Stark shift of 1,2-dioxetane at 80 kV/cm

Treat 1,2-dioxetane (SMILES C1COO1) as a rigid rotor with principal axes a, b and c, ignoring nuclear spin. Its calculated dipole (B3LYP/def2-SVPD) is 3.3 D along the b axis. With no angular momentum about the field, a state is a function of the field's direction n = (x, y, z) in the frame (a, b, c). In GHz, with its rounded rotational constants, a coupling of 0.5034 per D·kV/cm and L = −i n×∇ on the unit sphere,

H = 13.5 L_x² + 12.4 L_y² + 7.07 L_z² − 133y.

Bound its lowest eigenvalue E, and how well 80 kV/cm orients the dipole. All claims are about this model, not about experiment.

Bounds, including derived ones and any figure marked "at least", are rounded outwards (lower ones down, upper ones up). Gaps and percentages come from the printed bounds.

The field term alone gives E ≥ −133. To use the kinetic energy, take Barta's bound E ≥ min Hψ/ψ with ψ = exp(k·n). The linear part of this local energy is (20.57k_y − 133)y, when k_x = k_z = 0, and the rest is −13.5(n×k)_x² − 12.4(n×k)_y² − 7.07(n×k)_z². Cancelling the linear part, with k ≈ (0, 6.47, 0), proves E ≥ −565, worse than before. The better choice k = (0, 2, 0) has

Hψ/ψ ≈ −91.86y − 28.28x² − 54z².

Add 54.01(x² + y² + z² − 1), which is zero, and complete the squares:

25.73x² + 54.01(y − 0.8504)² + 0.01z² − 93.069.

Done in exact fractions, this gives E ≥ −93.07.

From above, k = (0, 2.5, 0) has |⟨n⟩| = coth 2|k| − 1/(2|k|) = 0.800091, with |k| = 2.50000, and energy (0.800091/2.50000)(10.285·2.5² − 133·2.5). Hence E ≤ −85.83.

For a convergent ladder, keep the spherical harmonics up to J, and within the rest replace the field term by its minimum, −133. That lowers H and leaves only shell J + 1 coupled; higher shells lie above 7.07(J + 2)(J + 3) − 133. At J = 0 the coupled levels solve E = −133²/[3(−112.4 − E)], the rest of shell 1 lies at −113.5 and −107.1, and the bound is the least of all these.

J | lower | Ritz (upper) | gap/|E| | time
0 | −152 | 0 | 176% | 5 ms
1 | −123 | −67 | 65% | 5 ms
2 | −94 | −83 | 13% | 5 ms
3 | −86.58 | −85.94 | 0.74% | 5 ms
4 | −86.253 | −86.226 | 0.031% | 7 ms
5 | −86.24257 | −86.24187 | 0.00081% | 8 ms
6 | −86.242361 | −86.242348 | 1.5×10⁻⁵% | 10 ms
7 | −86.242358 | −86.242357 | 1.2×10⁻⁶% | 10 ms

So the exponentials miss E by 7.9% from below and 0.48% from above, and the ladder passes them at J = 3 and J = 3. Second-order perturbation theory, −(133²/20.57)/3 = −287, is too low by at least 200. Harmonic libration about the field, with quanta 43.37 and 59.92, gives half their sum less 133, or −81.36, too high by at least 4.8.

E is concave in the field, and its slope against the relative field is −133⟨cos⟩, for the angle between dipole and field. At 79.2 and 80.8 kV/cm it is at least −85.1727 and −87.3134, against at most −86.2423 midway. So (−85.1727 + 86.2423)/0.01 ≤ 133⟨cos⟩ ≤ (−86.2423 + 87.3134)/0.01, and for 1,2-dioxetane ⟨cos⟩ lies in [0.8042, 0.8054]. The next eigenvalue of this H, 19.47 above E without a field, lies in [−39.11756, −39.11755] by the last row's matrices, which is 47.1247 to 47.1249 above it.

Gaps and ratios use the printed bounds unless stated. Intermediate decimals and uncertified values are each rounded from full precision, but the libration estimate uses the printed ones. The comparisons with E use the table's best bounds, which are tighter than the worked exponentials'.